A renormalized lower bound for the spin-1 XXZ chain with rhombic anisotropy

Each site n ∈ ℤ has a spin Sₙ of length 1 (ħ = 1), and

H = Σₙ [SˣₙSˣₙ₊₁ + SʸₙSʸₙ₊₁ + 3 SᶻₙSᶻₙ₊₁ − [(Sˣₙ)² − (Sʸₙ)²]].

Bound the ground-state energy per site, e, by consistent marginals that a matrix-product tensor compresses.

Bounds are rounded outwards (lower ones down, upper ones up). Gaps come from the printed numbers.

Turning every second spin by π about y makes the summand −SˣₙSˣₙ₊₁ + SʸₙSʸₙ₊₁ − 3 SᶻₙSᶻₙ₊₁ − (Sˣₙ)² + (Sʸₙ)², and all below is in that frame. Take the matrix-product state with A(+) = [[12, 0], [0, 0]], A(0) = [[0, 4], [4, 0]] and A(−) = [[1, 0], [0, 2]]. On the entries 11, 12, 22 of a symmetric M, its transfer map M → ΣAMAᵀ is [[145, 0, 16], [0, 18, 0], [16, 0, 4]], with leading eigenvalue (149 + √20905)/2 ≈ 146.79. Contracting with the fixed point [[0.899, 0], [0, 0.101]] (shown rounded) on both sides gives ⟨SˣₙSˣₙ₊₁⟩ = 0.1282, ⟨SʸₙSʸₙ₊₁⟩ = −0.0924, ⟨SᶻₙSᶻₙ₊₁⟩ = 0.9372, ⟨(Sˣₙ)²⟩ = 0.5928 and ⟨(Sʸₙ)²⟩ = 0.4313, so e ≤ −3.1937. Bond dimension χ = 32 gives e ≤ −3.197769. The best product state found has −3.083333, which puts the correlation energy at about 0.114436. Gaps to −3.197769, in brackets below, are fractions of that.

Minimizing the energy over density matrices of a window whose left and right marginals agree gives e ≥ −3.692 on 2 sites (432%), −3.271 on 3 (64%), −3.220 on 4 (19%) and −3.2042 on 5 (5.6%), the last in 2 s.

Beyond four sites, keep only ω = (1⊗W⊗1)ρ(1⊗W⊗1)ᵀ, of side 9χ², where W sends the inner spins to the product of their matrices: ++ → [[144, 0], [0, 0]], +0 → [[0, 48], [0, 0]], +− → [[12, 0], [0, 0]], 0+ → [[0, 0], [48, 0]], 00 → [[16, 0], [0, 16]], 0− → [[0, 8], [4, 0]], −+ → [[12, 0], [0, 0]], −0 → [[0, 4], [8, 0]], −− → [[1, 0], [0, 4]], and so on. If R and L multiply in one more spin's matrix on the right and on the left, the next length's ω′ ⪰ 0 has tr_right ω′ = (1⊗R)ω(1⊗R)ᵀ and tr_left ω′ = (L⊗1)ω(L⊗1)ᵀ. The state is also averaged over the rotation by π about z and the rotation by π about x, which the four-site ρ must respect. The true state meets all these conditions whatever the tensor, so each entry below is a lower bound on e. A column ends when it stalls, closes the gap or grows costly.

sites | side of ρ | the tensor above | a χ = 3 tensor with energy −3.197687
6 | 729 | −3.2012 (3.0%), 0.3 s | −3.2000 (1.9%), 3 s
8 | 6561 | −3.2007 (2.6%), 0.5 s | −3.19811 (0.30%), 5 s
12 | 3¹² | −3.20061 (2.5%), 1 s | −3.197853 (0.073%), 12 s
16 | 3¹⁶ | not run | −3.197848 (0.069%), 21 s
24 | 3²⁴ | not run | −3.197848 (0.069%), 38 s

Compression leaves a gap of 0.000079 at best in this table, 81 times smaller than the 0.006431 of five full sites. A random χ = 2 tensor gives −3.1993 (1.3%) on 12 sites, which beats the tensor above there. Altogether −3.197848 ≤ e ≤ −3.197769. The lower bound comes from the table's entry for 24 sites and χ = 3, and the upper from the state with χ = 32, by separate certificates that are not printed.

uncertified mean, in the turned frame | optimum on 24 sites, χ = 3 | a trial state of large χ
SˣₙSˣₙ₊₁ | 0.1364 | 0.1361
SʸₙSʸₙ₊₁ | −0.0955 | −0.0952
SᶻₙSᶻₙ₊₁ | 0.9315 | 0.9317
(Sˣₙ)² | 0.5987 | 0.5986
(Sʸₙ)² | 0.4272 | 0.4271